Moment hierarchy for the spin-1/2 XXZ model on a bond-depleted body-centred cubic lattice, J = (0.2, 1, 0.6, 0.3), Δ = 2

Spins 1/2 with Pauli matrices X, Y, Z sit on an infinite body-centred cubic lattice with 1/5 of its bonds removed. Its 3D cell has five sites (A, B1 to B4), and B3(1,0,0) is B3 shifted by (1,0,0) cells. Each cell's 16 bonds form four symmetry classes:
class 1, J₁ = 0.2: A–B1, A–B2, A–B3(1,0,0), A–B4(0,1,0) (making four-arm stars)
class 2, J₂ = 1: B1–B3(0,0,−1), B1–B3(1,0,−1), B2–B4, B2–B4(1,0,0) (making chains)
class 3, J₃ = 0.6: A–B1(−1,0,0), A–B2(1,0,0), A–B3, A–B4(1,1,0) (making four-arm stars)
class 4, J₄ = 0.3: B1–B2(0,1,0), B1–B4(0,1,−1), B2–B3(0,0,−1), B3–B4 (making squares)
H = Σ J (XᵢXⱼ + YᵢYⱼ + Δ ZᵢZⱼ) counts each bond once, with Δ = 2. Bound the ground-state energy per site, e.

Bounds and proved ranges are rounded outwards (lower ends down, upper ends up). Gaps and percentages come from the printed numbers.

Let t₁, t₂, t₃, t₄ be the means of ⟨XX + YY⟩ over each class and z₁, z₂, z₃, z₄ those of ⟨ZZ⟩ over each class. Then e = 0.16 t₁ + 0.8 t₂ + 0.48 t₃ + 0.24 t₄ + 0.32 z₁ + 1.6 z₂ + 0.96 z₃ + 0.48 z₄. Averaged over spin rotations about z, a bond has ⟨XX⟩ = ⟨YY⟩ = t/2. One bond splits into blocks with ZZ = −1 and 1, with levels −0.8, 0, 0.4 in class 1; −4, 0, 2 in class 2; −2.4, 0, 1.2 in class 3; −1.2, 0, 0.6 in class 4. Term by term, e ≥ −(4/5) × 0.8 − (4/5) × 4 − (4/5) × 2.4 − (4/5) × 1.2 = −6.7200.

Any state bounds e from above. These repeat a unit along the given cell vectors, perhaps with commuting or disjoint gates on top, so that interval arithmetic can evaluate them on the infinite lattice.
optimized unit | repeated by | e ≤
ten unentangled spins | (1,0,0) (1,−1,1) (0,1,1) | −3.36 + 10⁻⁶
ten spins with 32 commuting gates exp(−iθSᶻSᶻ), one a bond, in local axes | (1,0,0) (1,−1,1) (0,1,1) | −3.5868
one 15-site and one 5-site cluster | (2,0,0) (1,−1,1) (0,1,1) | −3.5121
one 15-site and one 5-site cluster joined by three 4-site, two 3-site and one 2-site gate | (2,0,0) (1,−1,1) (0,1,1) | −3.5724

The matrix ⟨P†Q⟩ over any list of operators is positive semidefinite in every state. A ground state averaged over symmetries keeps its energy, so entries can be equated under translations and 4 point operations, and many vanish or coincide by spin symmetries and time reversal. Optimizing over the remaining entries, or moments, is a semidefinite program, whose dual certificate is verified in interval arithmetic. Lists are centred on A and B1, with 1 included, and reach is the sum of an operator's sites' distances from the centre, in bonds. For example, with A, B1, B3, B2 as sites 0 to 3, the matrix's real part includes
P \ Q | X₀ | X₁ | X₂ | iZ₀Y₂ | iZ₀Y₃
X₀ | 1 | (1/2)t₁ | (1/2)t₃ | (1/2)t₃ | (1/2)t₁
X₁ | (1/2)t₁ | 1 | ⟨X₁X₂⟩ | 0 | 0
X₂ | (1/2)t₃ | ⟨X₁X₂⟩ | 1 | −z₃ | 0
iZ₀Y₂ | (1/2)t₃ | 0 | −z₃ | 1 | ⟨Y₂Y₃⟩
iZ₀Y₃ | (1/2)t₁ | 0 | 0 | ⟨Y₂Y₃⟩ | 1

rung | operators added (how many at each centre) | moments | e ≥ | relative gap to −3.5868 | seconds
1 | X, Y, Z to reach 1 (27+21); H's own bond strings to reach 1 (24+18) | 38 | −3.8117 | 6.3% | <0.1
2 | X, Y, Z to reach 3 (237+234) | 666 | −3.8117 | 6.3% | 0.6
3 | other Pauli strings on bonds to reach 1 (48+36) | 666 | −3.6282 | 1.2% | 0.6
4 | X, Y, Z to reach 4 (519+507); other Pauli strings on bonds to reach 3 (288+240) | 3807 | −3.6181 | 0.87% | 25

Starting from rung 3's −3.6282, each group of operators is either dropped or extended by one shell, and the extensions' gains were used to choose rung 4:
operators | e ≥ if dropped | next reach (how many) | moments | e ≥ if extended
X, Y, Z | −3.8117 | 4 (519+507) | 1492 | −3.6201
H's own bond strings | −3.6282 | 3 (144+120) | 2597 | −3.6282
other Pauli strings on bonds | −3.8117 | 3 (288+240) | 2981 | −3.6203
Of the extensions that were run, that of X, Y, Z gains most, 0.0081 or 20% of that rung's gap.

Rung 4 raises the −6.7200 found by hand to −3.6181, with a separate certificate that isn't printed. So −3.6181 ≤ e ≤ −3.5868, which is 0.2268 to 0.2581 below the unentangled state's −3.36. Quantum Monte Carlo on 1440 sites at temperature 1/10 gives an uncertified −3.5932 ± 0.0007, 80% of the way from the lower bound to the upper. Minimizing and maximizing a mean under rung 3 and e ≤ −3.5868 bounds it too.
symmetry-averaged mean | rung 4, uncertified | best trial state | proved range
t₁ | −0.091 | −0.060 | −0.308 to 0.106
t₂ | −0.439 | −0.381 | −0.652 to −0.248
t₃ | −0.262 | −0.208 | not run
t₄ | −0.110 | −0.087 | not run
z₁ | −0.905 | −0.931 | not run
z₂ | −0.937 | −0.946 | not run
z₃ | −0.924 | −0.941 | not run
z₄ | −0.883 | −0.911 | −0.959 to −0.749
XX on A–A(1,0,0) (2 steps) | 0.027 | not run | −0.106 to 0.161
XX on A–B1(0,0,1) (2 steps) | 0.038 | not run | −0.046 to 0.115
XX on A–A(0,1,0) (3 steps) | −0.012 | not run | −0.191 to 0.172
XX on A–B1(1,0,0) (3 steps) | −0.012 | not run | not run
XX on A–B1(−1,−1,0) (4 steps) | 0.007 | not run | not run

At other values of Δ, rung 3 and a state with commuting gates, its repeating unit and angles chosen afresh for each row, give these bounds, beside some of the rung's uncertified means:
Δ | e ≥ | e ≤ | relative gap | z₁ | z₂ | z₃ | z₄ | XX on A–A(1,0,0)
0.5 | −2.0393 | −1.9231 | 6.0% | −0.09 | −0.32 | −0.21 | −0.09 | 0.49
1 | −2.2994 | −2.0873 | 10% | −0.33 | −0.54 | −0.44 | −0.32 | 0.37
1.5 | −2.8840 | −2.8132 | 2.5% | −0.80 | −0.87 | −0.84 | −0.77 | 0.08
2.5 | −4.4135 | −4.3841 | 0.67% | −0.94 | −0.96 | −0.95 | −0.92 | 0.02
3 | −5.2175 | −5.1947 | 0.44% | −0.96 | −0.97 | −0.97 | −0.95 | 0.02
4 | −6.8528 | −6.8370 | 0.23% | −0.98 | −0.98 | −0.98 | −0.97 | 0.01